A moment bootstrap for the Hubbard model on the Lieb lattice at n = 1

Spin-½ electrons move on an infinite two-dimensional lattice with sites A, B and C in each cell. Each cell's bonds, with the far end's cell offset in brackets, are A–B, A–C, B–A(1,0), C–A(0,1). Coordination numbers are 4 for A, and 2 for B and C.

  H = −Σ_bonds t T_ij + Σ_sites (U/2) q_i²,

with T_ij = Σ_σ (c†_iσ c_jσ + h.c.) and q_i = n_i − 1. Here t = 1 and U = 8. There is n = 1 electron per site, and e is the ground-state energy per site. Which families of operators raise the lower bound on e most?

Bounds on e are rounded outwards (lower ones down, upper ones up). Gaps and percentages come from the rounded bounds.

For any operators O_a, the matrix ⟨O_a† O_b⟩ is positive semidefinite. The expectation values (moments) of a ground state averaged over the symmetries of H, particle–hole included, obey this. So the least energy of all symmetric moments that do, and that have the given density, is a lower bound, which a sum of squares certifies. Sites are named by position, so B10 is site B of cell (1,0). The equations of motion
  [c↑(A11), H] = −[c↑(B01) + c↑(C10) + c↑(B11) + c↑(C11)] + 8(n↓(A11) − ½) c↑(A11),
  [c↑(B00), H] = −[c↑(A00) + c↑(A10)] + 8(n↓(B00) − ½) c↑(B00)
suggest which O to try.

Positive density matrices on single bonds, kept throughout, give e ≥ −1.3334. At that optimum the amplitudes g = ⟨c†_i↑ c_j↑⟩ around site A have Σg² = 4 × 0.400² ≈ 0.640, above Pauli's limit ⟨n↑⟩(1 − ⟨n↑⟩) = 0.500 × 0.500 ≈ 0.250. Operators are taken from windows: those of radius 0 to 3, counted in bonds, around the sites B01 C10 A11 B11 hold 4, 8, 18 and 28 sites. Taking as O every c_i and c†_i in the largest window gives −1.0366. That optimum has Σg² = 4 × 0.241² ≈ 0.232. The site is empty, spin up, spin down or doubly occupied with probabilities 0.031, 0.469, 0.469 and 0.031, for which Cauchy–Schwarz allows 0.469(√0.031 + √0.031)² ≈ 0.058, so no state has these moments. Adding b_iσ = (2n_i,−σ − 1)c_iσ gives −0.5370. With windows of radius 0, 1, 2 and 3 this bound is −0.7876, −0.5448, −0.5374 and −0.5370.

Upper bounds come from trial states. Uncorrelated sites, filled at random so as to minimize just the on-site terms, have energy 0. A Hartree–Fock state (local spins up to 0.47, a net spin of 0.17 per site) gives e ≤ −0.3230. Separate strips holding 15/16 of the bonds, in matrix-product states of bond dimension 120, give e ≤ −0.3396. A gap is the distance from a lower bound to −0.3396, relative to the energy 0.3396 gained over the uncorrelated sites.

Each round now tries every remaining family and keeps the best. One-site operators fill the window of radius 3, and the others that of radius 2, which has 17 bonds. Here a pair i, j is a bond; a triple i, j, k is any three connected sites; l is two bonds from i; S is the spin. Adjoints and all spin components are included. The 4-site ρ is the density matrix of the sites B01 C10 A11 B11. A ground state also has ⟨[H, O]⟩ = 0, which is tried for number-conserving O of low degree whose equation needs no new moments. Trials above a size limit were skipped. Each entry is the rise of the rounded lower bound, in percent of the distance 0.1974 from −0.5370 to the upper bound, and 0 stands for anything under 0.05.
family | new moments at first | round 1 | round 2 | round 3 | round 4 | round 5 | round 6
{n_i, n_i², S_i, c†_i c_j} | 207 | 0 | 0 | 0 | 0 | 0 | not tried
{c_i c_i, c_i c_j} | 73 | 0 | 0 | 0 | 0 | 0 | not tried
q_i c_j | 103 | 15.8 | 0.7 | 0.1 | 0.3 | kept | kept
S_i c_j | 130 | 54.6 | kept | kept | kept | kept | kept
c†_i c_j c_j | 103 | 2.9 | 0.4 | 0.1 | 0.1 | not tried | not tried
{c†_i b_j, b†_i b_j} | 357 | 0 | 0 | 0 | 0 | not tried | not tried
S_i b_j | 130 | 34.2 | 8.4 | kept | kept | kept | kept
c†_i c_j c_k | 881 | 8.6 | 5.8 | not tried | not tried | not tried | not tried
q_i q_j c_k | 449 | 0 | 0 | 0 | not tried | not tried | not tried
c_i c_j c_k | 93 | 0 | 0 | 0 | 0 | 0 | not tried
S_i c_l | 244 | 17.6 | 8.0 | 6.7 | kept | kept | kept
S_i S_l | 185 | 0 | 0 | 0 | 0 | 0 | not tried
4-site ρ | 244 | 5.1 | 4.6 | 5.2 | 0.2 | 0.3 | kept
⟨[H, O]⟩ = 0 | 0 | 0 | 0 | 0 | 0.3 | 0.3 | 0.3
Most of what S_i b_j offered in round 1 is also supplied by S_i c_j. Most of what q_i c_j offered in round 1 is also supplied by S_i c_j.

In the ladder each row adds to those above it. The last columns are some uncertified means at one optimum. Sums and limits use their unrounded values.
added | moments | largest matrix | seconds for this solve alone | lower bound | gap | q_i² on A | q_i² on B and C | T_ij | S_i·S_j | Σg² | its Cauchy–Schwarz limit
bonds only | 8 | 4 | <0.1 | −1.3334 | 293% | 0.200 | 0.200 | 1.600 | −0.600 | 0.640 | 0.160
c_i | 17 | 28 | <0.1 | −1.0366 | 205% | 0.062 | 0.062 | 0.963 | −0.704 | 0.232 | 0.058
b_i | 48 | 56 | <0.1 | −0.5370 | 58% | 0.137 | 0.069 | 0.677 | −0.522 | 0.115 | 0.119
S_i c_j | 178 | 90 | 0.2 | −0.4293 | 26% | 0.129 | 0.074 | 0.599 | −0.310 | 0.090 | 0.112
S_i b_j | 413 | 124 | 0.7 | −0.4128 | 22% | 0.128 | 0.073 | 0.583 | −0.325 | 0.085 | 0.112
S_i c_l | 1044 | 184 | 3 | −0.3996 | 18% | 0.127 | 0.071 | 0.569 | −0.304 | 0.081 | 0.111
q_i c_j | 1352 | 218 | 5 | −0.3990 | 17% | 0.127 | 0.071 | 0.568 | −0.304 | 0.081 | 0.111
4-site ρ | 1556 | 218 | 7 | −0.3984 | 17% | 0.127 | 0.071 | 0.568 | −0.303 | 0.081 | 0.111
⟨[H, O]⟩ = 0 | 1556 | 218 | 8 | −0.3978 | 17% | 0.130 | 0.071 | 0.569 | −0.304 | 0.081 | 0.113
A spin with four neighbours has Σ_j S_i·S_j ≥ −1.5. In the row 'b_i', site A holds a spin with probability 0.862, which allows −1.293, yet the sum is −2.089. The later rows respect this to 0.01 at that site.

From the bound −0.3978 after round 6, leaving out c_i costs 0.0812; b_i costs 0.0777; S_i c_j costs 0.0166; S_i b_j costs 0.0143; S_i c_l costs 0.0041; q_i c_j costs 0.0008; 4-site ρ costs 0.0007; ⟨[H, O]⟩ = 0 costs 0.0006.

The gap 0.0582 of the best bound splits among the terms of H by the difference of their uncertified means:
term | coefficient per site | mean in the bound | in the best trial state | part of the gap
q_i² on A | 4/3 | 0.1296 | 0.1040 | −0.034
q_i² on B and C | 8/3 | 0.0708 | 0.0558 | −0.040
T_ij | −4/3 | 0.5694 | 0.4704 | 0.132

Result: −0.3978 ≤ e ≤ −0.3396, a gap of 17%. The best mean-field energy found, −0.3230, is too high by 0.0166 to 0.0748.